Positive operators on three qubits: is AB + BA ≥ 0?

X, Y, Z are Pauli matrices, and a string is a product of them. Show that A and B are nonnegative, and decide whether AB + BA ≥ 0, as it would be for numbers.
  (a) A = 5 + 2Z₂ + Y₁Y₂ − 2Z₃; B = 2 + X₂ − X₂X₃
  (b) A = 8 + 2Z₂ + 4Y₁Y₂ − 3Z₃; B = 4 − 3X₂ − X₂X₃
  (c) A = 9 − 4Z₂ − 3Y₁Y₂ − 4Z₃; B = 6 + X₂ − 4X₂X₃
  (d) A = 9 − 3Z₂ − 3Y₁Y₂ − 4Z₃; B = 2 + X₂ − X₂X₃

Bounds are rounded outwards (lower ones down, upper ones up).

(a) A sum Σ aP of mutually anticommuting strings squares to Σ a², so it is at least −√(Σ a²). Splitting the terms into such groups,
  2Z₂ + Y₁Y₂ ≥ −√(4 + 1) = −√5
  −2Z₃ ≥ −2
and A ≥ 3 − √5 ≥ 0.76. Likewise
  X₂ − X₂X₃ ≥ −2 (term by term)
and B ≥ 0. If A and B commuted, that would settle it. But AB − BA = 4iY₂ − 4iY₂X₃ − 2iY₁Z₂ + 2iY₁Z₂X₃ + 4iX₂Y₃.

Anticommuting pairs drop out of the symmetric product: AB + BA = 20 + 8Z₂ + 4Y₁Y₂ − 4X₂Z₃ − 8Z₃ + 10X₂ − 10X₂X₃. The question is whether M = AB + BA = 20 + 2H is nonnegative, where H = 4Z₂ + 2Y₁Y₂ − 2X₂Z₃ − 4Z₃ + 5X₂ − 5X₂X₃.

Take the state (unnormalized, with Z = 1 on ↑):
  |↑↑↑⟩ − 2|↓↑↑⟩ + 2|↓↑↓⟩ + 5|↓↓↑⟩ − 2|↓↓↓⟩ on sites 1, 2 and 3, with ⟨X₂⟩ = −14/19, ⟨Z₂⟩ = −10/19, ⟨Z₃⟩ = 11/19, ⟨Y₁Y₂⟩ = −5/19, ⟨X₂X₃⟩ = 14/19, ⟨X₂Z₃⟩ = −6/19
This gives ⟨H⟩ = 4·(−10/19) + 2·(−5/19) − 2·(−6/19) − 4·(11/19) + 5·(−14/19) − 5·(14/19) = −222/19 ≤ −11.6842. Then ⟨M⟩ = 20 + 2·(−222/19) = −64/19 ≤ −3.3684, so the inequality is false. M's least eigenvalue (uncertified) is about −3.474.

(b) Grouping the terms,
  2Z₂ + 4Y₁Y₂ ≥ −√(4 + 16) = −2√5
  −3Z₃ ≥ −3
and A ≥ 5 − 2√5 ≥ 0.52. Likewise
  −3X₂ − X₂X₃ ≥ −4 (term by term)
and B ≥ 0. But AB − BA = −12iY₂ − 4iY₂X₃ + 24iY₁Z₂ + 8iY₁Z₂X₃ + 6iX₂Y₃.

Now AB + BA = 64 + 16Z₂ + 32Y₁Y₂ + 18X₂Z₃ − 24Z₃ − 48X₂ − 16X₂X₃. The question is whether M = AB + BA = 64 + 2H is nonnegative, where H = 8Z₂ + 16Y₁Y₂ + 9X₂Z₃ − 12Z₃ − 24X₂ − 8X₂X₃.

Take the state:
  6|↑↑↑⟩ + 3|↑↑↓⟩ + 6|↑↓↑⟩ + 3|↑↓↓⟩ + |↓↑↓⟩ + 5|↓↓↑⟩ + 2|↓↓↓⟩ on sites 1, 2 and 3, with ⟨X₂⟩ = 47/60, ⟨Z₂⟩ = −7/30, ⟨Z₃⟩ = 37/60, ⟨Y₁Y₂⟩ = −11/20, ⟨X₂X₃⟩ = 41/60, ⟨X₂Z₃⟩ = 5/12
This gives ⟨H⟩ = 8·(−7/30) + 16·(−11/20) + 9·(5/12) − 12·(37/60) − 24·(47/60) − 8·(41/60) = −463/12 ≤ −38.5833. Then ⟨M⟩ = 64 + 2·(−463/12) = −79/6 ≤ −13.1666, so the inequality is false. M's least eigenvalue is about −13.300.

(c) Grouping the terms,
  −4Z₂ − 3Y₁Y₂ ≥ −√(16 + 9) = −5
  −4Z₃ ≥ −4
and A ≥ 0. Likewise
  X₂ − 4X₂X₃ ≥ −5 (term by term)
and B ≥ 1. But AB − BA = −8iY₂ + 32iY₂X₃ + 6iY₁Z₂ − 24iY₁Z₂X₃ + 32iX₂Y₃.

Now AB + BA = 108 − 48Z₂ − 36Y₁Y₂ − 8X₂Z₃ − 48Z₃ + 18X₂ − 72X₂X₃. The question is whether M = AB + BA = 108 + 2H is nonnegative, where H = −24Z₂ − 18Y₁Y₂ − 4X₂Z₃ − 24Z₃ + 9X₂ − 36X₂X₃.

Take the state:
  6|↑↑↑⟩ − |↑↑↓⟩ − 2|↑↓↑⟩ + 2|↑↓↓⟩ − 4|↓↑↑⟩ − |↓↓↑⟩ − |↓↓↓⟩ on sites 1, 2 and 3, with ⟨X₂⟩ = −20/63, ⟨Z₂⟩ = 43/63, ⟨Z₃⟩ = 17/21, ⟨Y₁Y₂⟩ = 26/63, ⟨X₂X₃⟩ = 4/7, ⟨X₂Z₃⟩ = −4/21
This gives ⟨H⟩ = −24·(43/63) − 18·(26/63) − 4·(−4/21) − 24·(17/21) + 9·(−20/63) − 36·(4/7) = −1384/21 ≤ −65.9047. Then ⟨M⟩ = 108 + 2·(−1384/21) = −500/21 ≤ −23.8095, so the inequality is false. M's least eigenvalue is about −24.273.

(d) Grouping the terms,
  −3Z₂ − 3Y₁Y₂ ≥ −√(9 + 9) = −3√2
  −4Z₃ ≥ −4
and A ≥ 5 − 3√2 ≥ 0.75. Likewise
  X₂ − X₂X₃ ≥ −2 (term by term)
and B ≥ 0. But AB − BA = −6iY₂ + 6iY₂X₃ + 6iY₁Z₂ − 6iY₁Z₂X₃ + 8iX₂Y₃.

Now AB + BA = 36 − 12Z₂ − 12Y₁Y₂ − 8X₂Z₃ − 16Z₃ + 18X₂ − 18X₂X₃. The question is whether M = AB + BA = 36 + 2H is nonnegative, where H = −6Z₂ − 6Y₁Y₂ − 4X₂Z₃ − 8Z₃ + 9X₂ − 9X₂X₃.

Take the state:
  5|↑↑↑⟩ − 2|↑↑↓⟩ − 3|↑↓↑⟩ + 2|↑↓↓⟩ − 2|↓↑↑⟩ − |↓↓↑⟩ on sites 1, 2 and 3, with ⟨X₂⟩ = −34/47, ⟨Z₂⟩ = 19/47, ⟨Z₃⟩ = 31/47, ⟨Y₁Y₂⟩ = 22/47, ⟨X₂X₃⟩ = 32/47, ⟨X₂Z₃⟩ = −18/47
This gives ⟨H⟩ = −6·(19/47) − 6·(22/47) − 4·(−18/47) − 8·(31/47) + 9·(−34/47) − 9·(32/47) = −1016/47 ≤ −21.6170. Then ⟨M⟩ = 36 + 2·(−1016/47) = −340/47 ≤ −7.2340, so the inequality is false. M's least eigenvalue is about −7.410.